A local average in the Ising antiferromagnet in a field on the bow-tie lattice

The infinite bow-tie lattice has sites A and B in each cell (x,y). The bonds are A–A(1,0), A–B, A–B(−1,0), A–B(0,−1), A–B(−1,−1) and their translates, where a bare letter means cell 0. Each site has a spin + or −, and δᵢⱼ is 1 for equal spins and 0 otherwise, while uᵢ is 1 for + and 0 for −. The Boltzmann weight has a factor (2/3)^δᵢⱼ for each bond and 4^uᵢ for each site. Up to a shift of the energy's zero, that is H = −ΣJσᵢσⱼ − hΣσᵢ with βJ = −0.203 and βh = 0.693. Bound ⟨uᵢ⟩ on site A, averaged over the lattice's symmetries, in any periodic Gibbs state.

Bounds are rounded outwards (lower ones down, upper ones up), and the gaps between them come from the printed numbers.

Averaging over lattice symmetries keeps a state Gibbs. In a Gibbs state any finite set of free sites has Boltzmann probabilities given its boundary (the Dobrushin–Lanford–Ruelle equations), but the boundary's distribution is unknown. So any quantity's average lies between its least and greatest conditional mean, and terms that average to zero by symmetry may be added to it first. The tables give these conditional means, with one boundary state for each distinct row of means, and in each ⟨X⟩ is the wanted average.

Let site 0 = A be free, with the boundary 1 = A(1,0), 2 = A(−1,0), 3 = B, 4 = B(−1,0), 5 = B(0,−1), 6 = B(−1,−1). Take X = u₀ and Y = (u₁ + u₂)/2. By symmetry ⟨X⟩ = ⟨Y⟩.
boundary | odds +:− | X | Y | X − (2/7)(X − Y) | X − (1/9)(X − Y)
++++++ | 256:729 | 256/985 | 1 | 0.471 | 0.342
+++++− | 64:81 | 64/145 | 1 | 0.601 | 0.503
++++−− | 16:9 | 16/25 | 1 | 0.743 | 0.680
+++−−− | 4:1 | 4/5 | 1 | 0.857 | 0.822
++−−−− | 9:1 | 9/10 | 1 | 0.929 | 41/45
+−++++ | 64:81 | 64/145 | 1/2 | 0.458 | 0.448
+−+++− | 16:9 | 16/25 | 1/2 | 0.600 | 0.624
+−++−− | 4:1 | 4/5 | 1/2 | 0.714 | 0.767
+−+−−− | 9:1 | 9/10 | 1/2 | 0.786 | 0.856
+−−−−− | 81:4 | 81/85 | 1/2 | 0.824 | 0.903
−−++++ | 16:9 | 16/25 | 0 | 16/35 | 0.569
−−+++− | 4:1 | 4/5 | 0 | 0.571 | 0.711
−−++−− | 9:1 | 9/10 | 0 | 0.643 | 0.800
−−+−−− | 81:4 | 81/85 | 0 | 0.681 | 0.847
−−−−−− | 729:16 | 729/745 | 0 | 0.699 | 0.870
X − (2/7)(X − Y) is least at −−++++, so ⟨X⟩ ≥ 16/35. X − (1/9)(X − Y) is greatest at ++−−−−, so ⟨X⟩ ≤ 41/45.

Using every such identity gives a linear program for the boundary states' probabilities. Each row below adds one set of free sites, which replaces any that it contains. Gaps are relative to |⟨uᵢ⟩ − 1/2|, the distance from random states, which is 0.107 at the last row's midpoint.
region added | unknowns | ⟨uᵢ⟩ ≥ | ⟨uᵢ⟩ ≤ | gap | time
each single site | 31 | 0.589 | 0.623 | 32% | 0.01 s
B(−1,−1), A | 128 | 0.600 | 0.612 | 11% | 0.03 s
A, A(1,0) | 212 | 0.6044 | 0.6092 | 4.5% | 0.06 s
B(−1,−1), B(0,−1), A | 156 | 0.6045 | 0.6091 | 4.3% | 0.03 s
B(−1,−1), B(−1,0), A | 300 | 0.6048 | 0.6090 | 3.9% | 0.1 s
B(−1,0), A, B, A(0,1) | 304 | 0.6049 | 0.6090 | 3.8% | 0.1 s
B(−1,−1), B(0,−1), B(−1,0), A, B | 244 | 0.6052 | 0.6090 | 3.6% | 0.08 s
B(−1,−1), B(0,−1), B(−1,0), A, B, A(0,1) | 356 | 0.6053 | 0.6086 | 3.1% | 0.4 s
B(−1,0), A, B, A(1,0), B(1,0), A(0,1), A(1,1) | 560 | 0.6061 | 0.6077 | 1.5% | 1 s
B(−1,−1), B(0,−1), B(−1,0), A, B, B(−1,1), A(0,1), B(0,1) | 576 | 0.6061 | 0.6076 | 1.4% | 2 s

In row 7, the range is [0.3599, 0.8128] from one region and its own symmetries alone, [0.5820, 0.6244] with identities between single sites and [0.6047, 0.6092] with those between pairs. The largest shifts, in total variation, that each neighbour alone can cause in a site's distribution sum to as much as 6×144/725 ≈ 1.19, so Dobrushin's criterion does not apply. With the weight (2/3)^(δᵢⱼ) changed to w^(δᵢⱼ), row 7 gives [0.3402, 0.4533] at w = 1/3, [0.5053, 0.5220] at w = 1/2, [0.6815, 0.6826] at w = 4/5 and [0.7259, 0.7263] at w = 7/8.